Certified correlations of the spin-1 XX chain

Each site n ∈ ℤ has a spin Sₙ of length 1 (ħ = 1), and

H = Σₙ [−(SˣₙSˣₙ₊₁ + SʸₙSʸₙ₊₁)].

Bound the mean of O = SᶻₙSᶻₙ₊₁, averaged over n, in every ground state, and then other correlations.

Bounds, including those on probabilities, are rounded outwards (lower ones down, upper ones up). Widths and probabilities come from the printed bounds.

The spectrum of O runs from −1 to 1. A matrix-product state of bond dimension χ = 48 has energy at most U = −1.1161 per site. A ground state of H is a trial state for H + tΣₙO, so if that operator's energy is at least L(t), then t⟨O⟩ ≥ L(t) − U.

For t = 1, that operator is the sum of the translates of

K = −0.5 (Sˣ₁Sˣ₂ + Sʸ₁Sʸ₂) − 0.5 (Sˣ₂Sˣ₃ + Sʸ₂Sʸ₃) + 0.5 Sᶻ₁Sᶻ₂ + 0.5 Sᶻ₂Sᶻ₃.

The sectors of K begin at −1.5 for total Sᶻ = 0, −1.5 for ±1, −0.5 for ±2 and 1 for ±3. So ⟨O⟩ ≥ (−1.5 + 1.1161)/1 ≥ −0.384.

For t = −1, take

K = −(Sˣ₁Sˣ₂ + Sʸ₁Sʸ₂) − Sᶻ₁Sᶻ₂.

The sectors of K begin at −1 for total Sᶻ = 0, −1 for ±1 and −1 for ±2. So ⟨O⟩ ≤ (−1 + 1.1161)/(−1) ≤ −0.116.

Averaged over translations, any state's density matrix on S₁…S₅ has equal marginals on its first and last four spins. Minimizing the energy over all such matrices, at round values of t picked with hindsight from the optimization below, gives:

t | L(t) | ⟨O⟩
−2 | −2.001 | ≤ 0.443
−1 | −1.001 | ≤ −0.115
−0.5 | −1.065 | ≤ −0.102
0.2 | −1.1935 | ≥ −0.387
0.5 | −1.267 | ≥ −0.302
1 | −1.437 | ≥ −0.321

With t optimized for each side, and shown rounded, the interval closes as follows. Each row rests on separate certificates, which are not printed. Widths are fractions of the operator's spectral range.

cluster | L(0) | best t (lower, upper) | ⟨O⟩ | width | time
S₁S₂ | −1.415 | 2.2, −1.0 | −0.808 to −0.116 | 35% | 0.06 s
S₁S₂S₃ | −1.216 | 0.817, −1.0 | −0.372 to −0.116 | 13% | 0.09 s
S₁…S₄ | −1.173 | 0.6647, −1.0 | −0.362 to −0.116 | 12% | 0.1 s
S₁…S₅ | −1.152 | 0.69, −0.927 | −0.296 to −0.116 | 9.0% | 0.6 s

Without any U, S₁…S₅ allows −1 to 1; with U = −0.99999 (χ = 1), −0.435 to 0.001; with U = −1.104 (χ = 2), −0.312 to −0.103.

The same method bounds other means. The last two columns, from the density matrix that gives L(0) and from the trial state, are uncertified.

operator | spectral range | proved on S₁…S₅ | width | at L(0) | trial state
(Sᶻₙ)² | 1 | 0.382 to 0.572 | 19% | 0.478 | 0.485
SᶻₙSᶻₙ₊₁ | 2 | −0.296 to −0.116 | 9.0% | −0.199 | −0.178
SᶻₙSᶻₙ₊₂ | 2 | −0.121 to 0.066 | 9.4% | −0.040 | −0.021
SˣₙSˣₙ₊₂ + SʸₙSʸₙ₊₂ | 2.828 | 0.815 to 1.114 | 11% | 1.004 | 0.929
SᶻₙSᶻₙ₊₃ | 2 | −0.151 to 0.084 | 12% | −0.040 | −0.013
SˣₙSˣₙ₊₃ + SʸₙSʸₙ₊₃ | 2.828 | 0.717 to 1.115 | 14% | 1.004 | 0.845

These averages over n have consequences. The spin Sₙ has z component 0 with mean probability 42.8 to 61.8%. The signs of ⟨SᶻₙSᶻₙ₊₂⟩ and ⟨SᶻₙSᶻₙ₊₃⟩ stay open.